Three lower bounds compared for a sech-type well in four-dimensional hyperbolic space

(a) A particle in four-dimensional hyperbolic space of curvature −1 has H = −∇² + V with V = −10 sech²r − 20 sech⁴r (ħ²/2m = 1), where r is the distance from a fixed point. E₀ is its lowest energy. Bound E₀ by a solvable potential, by a factorization and by Temple's inequality.
(b) As in (a), with V = −10 sech²r − 36 sech⁴r.

Bounds are rounded outwards (lower ones down, upper ones up), and energy variances are rounded up. Gaps, percentages and ratios of misses come from the rounded numbers as printed.

(a) The ground state has no node, so work among radial states. Here ∇²ψ = ψ″ + 3ψ′ coth r, with weight sinh³r. Put y = sech²r ∈ (0, 1], so that y′ = −2y tanh r, tanh²r = 1 − y and V = −10y − 20y².

The Pöschl–Teller potential V₀ = −30y has levels eₙ = 9/4 − (7/2 − 2n)² for n < 7/4, and a continuum from 9/4. Since
  V − V₀ = 20y − 20y² = 20y(1 − y) ≥ 0
min–max gives E₀ ≥ −10.

For real W(r), integrating ‖ψ′ + Wψ‖² by parts gives H = A†A + U, with A = d/dr + W and U = V + div W − W², where div W = W′ + 3W coth r. As A†A ≥ 0, E₀ ≥ inf U, and a number lies under U if the difference can be written with no negative term. With W = (a + by) tanh r, U = 3a − a² + (a² − 2ab + a + b − 10)y + (2ab − b² + 3b − 20)y² + b²y³, and inf U is largest near a = 4.40 and b = 1.60. For W = (22/5 + 8y/5) tanh r,
  div W = 66/5 + 6y + 24y²/5 and W² = 484/25 − 132y/25 − 288y²/25 − 64y³/25
  U = −154/25 + 32y/25 − 92y²/25 + 64y³/25
  U + 31/5 = 1/25 + 32y/25 − 92y²/25 + 64y³/25 = (64/25)y(y − 3/4)² + (4/25)(y − 1/2)² ≥ 0
so E₀ ≥ −31/5 = −6.2.

Let E₁ be the bottom of the rest of the spectrum in this sector. With the same comparison to V₀ = −30y, min–max gives E₁ ≥ 0. If E₁ ≥ ρ, then (H − E₀)(H − ρ) ≥ 0, so a state of mean energy η < ρ and variance σ² gives Temple's bounds η − σ²/(ρ − η) ≤ E₀ ≤ η.

For ψ = (1 + 3y/2)φ with φ = (sech r)^(9/2), (H + 6)ψ = (−3/4 − 83y/8 + 305y²/8 − 30y³)φ. Averaging over the normalized φ², ⟨yⁿ⁺¹⟩/⟨yⁿ⟩ = (n + 3)/(n + 5), so ⟨y⟩ = 3/5, ⟨y²⟩ = 2/5, ⟨y³⟩ = 2/7, ⟨y⁴⟩ = 3/14, ⟨y⁵⟩ = 1/6 and ⟨y⁶⟩ = 2/15. Then
  ‖ψ‖² = ⟨1 + 3y + 9y²/4⟩ = 1 + 9/5 + 9/10 = 37/10
  (ψ, (H + 6)ψ) = ⟨−3/4 − 23y/2 + 361y²/16 + 435y³/16 − 45y⁴⟩ = −3/4 − 69/10 + 361/40 + 435/56 − 135/14 = −1/2
  ‖(H + 6)ψ‖² = ⟨9/16 + 249y/16 + 3229y²/64 − 23875y³/32 + 132865y⁴/64 − 4575y⁵/2 + 900y⁶⟩ = 9/16 + 747/80 + 3229/160 − 23875/112 + 398595/896 − 1525/4 + 120 = 2339/4480
so η = −6 + (−1/2)/(37/10) = −227/37 and σ² = (2339/4480)/(37/10) − (5/37)² < 0.123. Thus E₀ ≥ −227/37 − 0.123/(227/37) > −6.1552.

So −6.1552 ≤ E₀ ≤ −6.1351, a gap of 0.24% of the binding energy (8.39 below the continuum at 9/4). Numerically (uncertified) E₀ ≈ −6.14112. On the same scale the lower bounds −10.0000, −6.2000 and −6.1552 miss it by 46%, 0.70% and 0.17%, and the upper by 0.072%. Here Temple's inequality comes 0.05888/0.01408 ≈ 4.2 times closer than the factorization.

(b) Put y = sech²r ∈ (0, 1], so that y′ = −2y tanh r, tanh²r = 1 − y and V = −10y − 36y².

The Pöschl–Teller potential V₀ = −418y/9 has levels eₙ = 9/4 − (29/6 − 2n)² for n < 29/12, and a continuum from 9/4. Since
  V − V₀ = 328y/9 − 36y² = y(328/9 − 36y) ≥ 0
min–max gives E₀ ≥ −190/9.

With W = (a + by) tanh r, U = 3a − a² + (a² − 2ab + a + b − 10)y + (2ab − b² + 3b − 36)y² + b²y³, and inf U is largest near a = 5.60 and b = 2.33. For W = (67/12 + 7y/3) tanh r,
  div W = 67/4 + 95y/12 + 7y² and W² = 4489/144 − 737y/144 − 371y²/18 − 49y³/9
  U = −2077/144 + 437y/144 − 151y²/18 + 49y³/9
  U + 175/12 = 23/144 + 437y/144 − 151y²/18 + 49y³/9 = (49/9)y(y − 4/5)² + (29/90)(y − 7/10)² + 11/6000 + y/720 ≥ 0
so E₀ ≥ −175/12 > −14.584.

With the same comparison to V₀ = −418y/9, min–max gives E₁ ≥ −52/9.

For ψ = (1 + y)φ with φ = (sech r)^(13/2), (H + 14)ψ = (−35/4 + 6y + 139y²/4 − 36y³)φ. Averaging over the normalized φ², ⟨yⁿ⁺¹⟩/⟨yⁿ⟩ = (n + 5)/(n + 7), so ⟨y⟩ = 5/7, ⟨y²⟩ = 15/28, ⟨y³⟩ = 5/12, ⟨y⁴⟩ = 1/3, ⟨y⁵⟩ = 3/11 and ⟨y⁶⟩ = 5/22. Then
  ‖ψ‖² = ⟨1 + 2y + y²⟩ = 1 + 10/7 + 15/28 = 83/28
  (ψ, (H + 14)ψ) = ⟨−35/4 − 11y/4 + 163y²/4 − 5y³/4 − 36y⁴⟩ = −35/4 − 55/28 + 2445/112 − 25/48 − 12 = −59/42
  ‖(H + 14)ψ‖² = ⟨1225/16 − 105y − 4577y²/8 + 1047y³ + 12409y⁴/16 − 2502y⁵ + 1296y⁶⟩ = 1225/16 − 75 − 68655/224 + 1745/4 + 12409/48 − 7506/11 + 3240/11 = 14929/7392
so η = −14 + (−59/42)/(83/28) = −3604/249 and σ² = (14929/7392)/(83/28) − (118/249)² < 0.457. Thus E₀ ≥ −3604/249 − 0.457/(−52/9 + 3604/249) > −14.527.

So −14.527 ≤ E₀ ≤ −14.473, a gap of 0.32% of the binding energy (16.7 below the continuum at 9/4). Numerically (uncertified) E₀ ≈ −14.4906. On the same scale the lower bounds −21.112, −14.584 and −14.527 miss it by 40%, 0.56% and 0.22%, and the upper by 0.11%. Here Temple's inequality comes 0.0934/0.0364 ≈ 2.6 times closer than the factorization.